Borromean windows of AAABB and its parts, in Gaussian wells

Particles move in the three-dimensional continuum at zero total momentum, with H = Σkᵢpᵢ² + gΣxᵢⱼ v(rᵢⱼ), p = −i∇ and v(r) = −exp(−r²). Here k = ħ²/2m is 1/2 for A and 1 for B, and x is 0 for AA, 1 for AB and 1.1 for BB. Like particles are bosons. For AAB, ABB, AAAB, AABB and AAABB, numbered as written, bound the critical g above which H has negative spectrum. Which can be bound while none of their parts is?

Bounds are rounded outwards (lower ones down, upper ones up), which can only narrow a proved window. The table's ratios come from the printed bounds, and are also rounded outwards.

Counting nodes at zero energy shows that p² + gv first binds at g₀ ∈ [2.684, 2.6841]. So a pair binds at g₀(kᵢ + kⱼ)/x, which is in [4.026, 4.027] for AB and [4.880, 4.881] for BB.
If the kinetic energy T is at least Σaᵢⱼpᵢⱼ², with each pᵢⱼ conjugate to rᵢⱼ, then H ≥ 0 for g ≤ g₀ min(a/x). The naive shares (kᵢ + kⱼ)/(number of bodies − 1) drop each pair's overall motion, and Hall and Post's (kᵢ + kⱼ)(mᵢ + mⱼ)/Σm do not. Better still, take a simplex with squared edges Dᵢⱼ, put (Dⱼₗ − Dᵢₗ)/2Dᵢⱼ of each spectator's pₗ into pᵢⱼ, match T whenever pᵢ = −pⱼ and the rest vanish, and tune D until a is nearly proportional to x. Shares and their equations are exact rationals, used unrounded, and decimals of a/x are rounded down. In the other direction, a trial state has negative energy above g = ⟨T⟩/⟨−Σxv⟩.

AAB. For AB, the naive a/x = 3/4 gives 2.013, and Hall and Post's 9/10 gives 2.415. Edges D₁₂ = 21 and D₁₃ = 17 give p₁₂ = (p₁ − p₂)/2 and p₁₃ = (p₁ − p₃)/2 − (2/17)p₂. Matching needs
a₁₂ + 0.7630 a₁₃ ≈ 1
(1/4) a₁₂ + 1.1462 a₁₃ ≈ 1.5
so T ≈ 0.001811 p₁₂² + 1.308 (p₁₃² + p₂₃²). Now a/x ≥ 1.308, and nothing binds up to 3.510. A Gaussian with ⟨r²⟩ ≈ (3.71, 3.00) has ⟨T⟩ ≤ 1.964 and ⟨Σxv⟩ ≤ −0.3849, so its energy is negative from g = 5.103.

ABB. For AB and BB, the naive a/x = (3/4, 10/11) gives 2.013, and Hall and Post's (9/8, 10/11) gives 2.440. Edges D₁₂ = 24 and D₂₃ = 30 give p₁₂ = (p₁ − p₂)/2 + (1/8)p₃ and p₂₃ = (p₂ − p₃)/2. Matching needs
(73/64) a₁₂ + (1/4) a₂₃ = 3/2
(25/32) a₁₂ + a₂₃ = 2
so T = (128/121) (p₁₂² + p₁₃²) + (142/121) p₂₃². Now a/x ≥ (1.057, 1.066), and nothing binds up to 2.836. A Gaussian with ⟨r²⟩ ≈ (2.82, 3.46) has ⟨T⟩ ≤ 2.452 and ⟨Σxv⟩ ≤ −0.5920, so its energy is negative from g = 4.142.

AAAB. For AB, the naive a/x = 1/2 gives 1.342, and Hall and Post's 9/14 gives 1.725. Edges D₁₂ = 40 and D₁₄ = 31 give p₁₂ = (p₁ − p₂)/2 and p₁₄ = (p₁ − p₄)/2 − (9/62)(p₂ + p₃). Matching needs
(3/2) a₁₂ + 0.8325 a₁₄ ≈ 1
(1/2) a₁₂ + 1.2518 a₁₄ ≈ 1.5
so T ≈ 0.002136 (p₁₂² + p₁₃² + p₂₃²) + 1.197 (p₁₄² + p₂₄² + p₃₄²). Now a/x ≥ 1.197, and nothing binds up to 3.212. A Gaussian with ⟨r²⟩ ≈ (3.87, 3.00) has ⟨T⟩ ≤ 2.698 and ⟨Σxv⟩ ≤ −0.5773, so its energy is negative from g = 4.674.

AABB. For AB and BB, the naive a/x = (1/2, 20/33) gives 1.342, and Hall and Post's (3/4, 20/33) gives 1.626. Edges D₁₂ = 49, D₁₃ = 46 and D₃₄ = 50 give p₁₂ = (p₁ − p₂)/2, p₁₃ = (p₁ − p₃)/2 − (3/92)p₂ + (1/23)p₄ and p₃₄ = (p₃ − p₄)/2. Matching needs
a₁₂ + 1.1347 a₁₃ ≈ 1
(1/4) a₁₂ + 1.4327 a₁₃ + (1/4) a₃₄ ≈ 1.5
1.1815 a₁₃ + a₃₄ ≈ 2
so T ≈ 0.003045 p₁₂² + 0.8786 (p₁₃² + p₁₄² + p₂₃² + p₂₄²) + 0.9619 p₃₄². Now a/x ≥ (0.8786, 0.8744), and nothing binds up to 2.346. A Gaussian with ⟨r²⟩ ≈ (3.16, 2.96, 3.18) has ⟨T⟩ ≤ 3.358 and ⟨Σxv⟩ ≤ −0.9807, so its energy is negative from g = 3.425.

AAABB. For AB and BB, the naive a/x = (3/8, 5/11) gives 1.006, and Hall and Post's (9/16, 5/11) gives 1.220. Edges D₁₂ = 70, D₁₄ = 62 and D₄₅ = 61 give p₁₂ = (p₁ − p₂)/2, p₁₄ = (p₁ − p₄)/2 − (2/31)(p₂ + p₃) − (1/124)p₅ and p₄₅ = (p₄ − p₅)/2. Matching needs
(3/2) a₁₂ + 1.2747 a₁₄ ≈ 1
(1/2) a₁₂ + 1.6438 a₁₄ + (1/4) a₄₅ ≈ 1.5
1.4520 a₁₄ + a₄₅ ≈ 2
so T ≈ 0.004737 (p₁₂² + p₁₃² + p₂₃²) + 0.7789 (p₁₄² + p₁₅² + p₂₄² + p₂₅² + p₃₄² + p₃₅²) + 0.8690 p₄₅². Now a/x ≥ (0.7789, 0.7900), and nothing binds up to 2.090. A Gaussian with ⟨r²⟩ ≈ (3.40, 3.01, 2.97) has ⟨T⟩ ≤ 4.167 and ⟨Σxv⟩ ≤ −1.366, so its energy is negative from g = 3.051.

Sums of correlated Gaussians (their number and time in brackets) give upper bounds. The last column is the critical g relative to the g at which one of the cluster's pairs first binds, so it is at most 1.
cluster | critical g ≥ | ≤, small basis | ≤, large basis | ratio
AAB | 3.510 | 3.916 (8, 0.1 s) | 3.896 (32, 1.0 s) | [0.871, 0.968]
ABB | 2.836 | 3.400 (8, 0.2 s) | 3.385 (32, 1.4 s) | [0.704, 0.841]
AAAB | 3.212 | 3.761 (6, 0.2 s) | 3.728 (28, 3.6 s) | [0.797, 0.926]
AABB | 2.346 | 2.943 (10, 0.4 s) | 2.937 (48, 7.8 s) | [0.582, 0.730]
AAABB | 2.090 | 2.685 (6, 0.5 s) | 2.671 (28, 14 s) | [0.518, 0.664]
AAB is bound with no bound part for 3.896 < g ≤ 4.026. ABB is bound with no bound part for 3.385 < g ≤ 4.026. AAAB has negative spectrum before any pair does, but AAB is only excluded up to 3.510, so which of them binds first is undecided. AABB has negative spectrum before any pair does, but ABB is only excluded up to 2.836, so which of them binds first is undecided. AAABB has negative spectrum before any pair does, but AABB is only excluded up to 2.346, so which of them binds first is undecided.